Levels of the one-dimensional well tanh⁴(x) sech²(x), from integrals of the potential

On the whole line, H = −d²/dx² − g v(x), with v = tanh⁴(x) sech²(x). Write its levels as −κ², with κ₁ > κ₂ > …. Bound κ₁ for g = 0.5, 1.5, 4.2, 8, 15 and 40, using only integrals of v and its derivatives. Relative errors are in brackets.

Bounds are rounded outwards (lower ones down, upper ones up). Percentages come from the printed numbers.

The Faddeev–Zakharov trace identities say that Σκ = I₁ + m₀, Σκ³ = I₃ − 3m₂, Σκ⁵ = I₅ + 5m₄ and Σκ⁷ = I₇ − 7m₆. The I are the Korteweg–de Vries integrals below, and mₙ = −∫₀^∞ kⁿ ln|t(k)| dk/π, where t is the transmission amplitude. Since |t| ≤ 1, the mₙ are moments of a positive measure, and dropping them gives bounds that alternate in direction.

Here v′ = 2(2 − 3 tanh²(x)) sech²(x) tanh³(x) and v″ = 2(6 − 25 tanh²(x) + 21 tanh⁴(x)) sech²(x) tanh²(x). Over the whole line, and enclosed in interval arithmetic,
∫v = 2/5 = 0.4
∫v² = 4/99 ≈ 0.04040404
∫v³ = 16/3315 ≈ 0.004826546
∫v⁴ = 32/52003 ≈ 0.0006153491
∫v′² = 752/9009 ≈ 0.0834720835
∫vv′² = 4544/692835 ≈ 0.006558560
∫v″² = 4544/6435 ≈ 0.7061383

I₁ = (1/4)∫gv ≈ 0.1000000g
I₃ = (3/16)∫g²v² ≈ 0.007575758g²
I₅ = (5/32)∫(g³v³ − g²v′²/2) ≈ 0.0007541478g³ − 0.006521257g²
I₇ = (35/256)∫(g⁴v⁴ − 2g³vv′² + g²v″²/5) ≈ 0.00008412976g⁴ − 0.001793356g³ + 0.01930847g²

For g ≤ 4.2 there is exactly one level: I₁ > 0 requires one, a wall at x = 0 removes at most one, and a validated node count finds none on either side of it. So κ₁ lies above I₁ and I₅^(1/5) (if I₅ > 0), and below I₃^(1/3) and I₇^(1/7). Cauchy–Schwarz does better: m₂² ≤ m₀m₄ raises the lower bound, and m₄² ≤ m₂m₆ lowers the upper one. Errors are measured from the middle of the node count's interval.
- g = 0.5: the four integrals are about 0.0500000, 0.00189394, −0.00153605 and 0.00460821. So κ₁ is above 0.0500 (42%), and below 0.1238 (43%) and 0.464 (437%). Cauchy–Schwarz leaves 0.0511 (41%) to 0.1133 (31%), and node counting gives 0.08635 < κ₁ < 0.08636.
- g = 1.5: the four integrals are about 0.150000, 0.0170455, −0.0121276 and 0.0378174. So κ₁ is above 0.150 (30%), and below 0.258 (21%) and 0.627 (193%). Cauchy–Schwarz leaves 0.157 (27%) to 0.238 (11%), and node counting gives 0.2139 < κ₁ < 0.2140.
- g = 4.2: the four integrals are about 0.420000, 0.133636, −0.0591617 and 0.233914. So κ₁ is above 0.420 (6.5%), and below 0.512 (14%) and 0.813 (81%). Cauchy–Schwarz leaves 0.438 (2.5%) to 0.477 (6.2%), and node counting gives 0.4492 < κ₁ < 0.4493.

With any number of levels, κ₁³ ≤ I₃, κ₁⁷ ≤ I₇ and κ₁² ≥ I₅/I₃. If κ₁³ has to exceed I₃/2, then κ₁⁵ + (I₃ − κ₁³)^(5/3) ≥ I₅ is stronger.
- g = 8: the four integrals are about 0.800000, 0.484849, −0.0312368 and 0.662139. So κ₁ is below 0.786 (15%) and 0.943 (38%), with no lower bound as I₅ < 0. As I₁ exceeds the best upper bound, there are at least two levels. Node counting gives 0.6841 < κ₁ < 0.6842, and numerically κ ≈ 0.68414 and 0.34493, whose cubes make up 75% of I₃.
- g = 15: the four integrals are about 1.50000, 1.70455, 1.07797 and 2.55090. So κ₁ is below 1.20 (19%) and 1.15 (14%), and above 0.79 (22%). As I₁ exceeds the best upper bound, there are at least two levels. Node counting gives 1.012 < κ₁ < 1.013, and numerically κ ≈ 1.012 and 0.7912, whose cubes make up 90% of I₃.
- g = 40: the four integrals are about 4.00000, 12.1212, 37.8314 and 131.491. So κ₁ is below 2.30 (25%) and 2.01 (9.2%), and above 1.766 (4.1%). As I₁ exceeds the best upper bound, there are at least two levels. Node counting gives 1.8414 < κ₁ < 1.8415, and numerically κ ≈ 1.841, 1.770, 0.4523 and 0.06992, whose cubes make up 98% of I₃.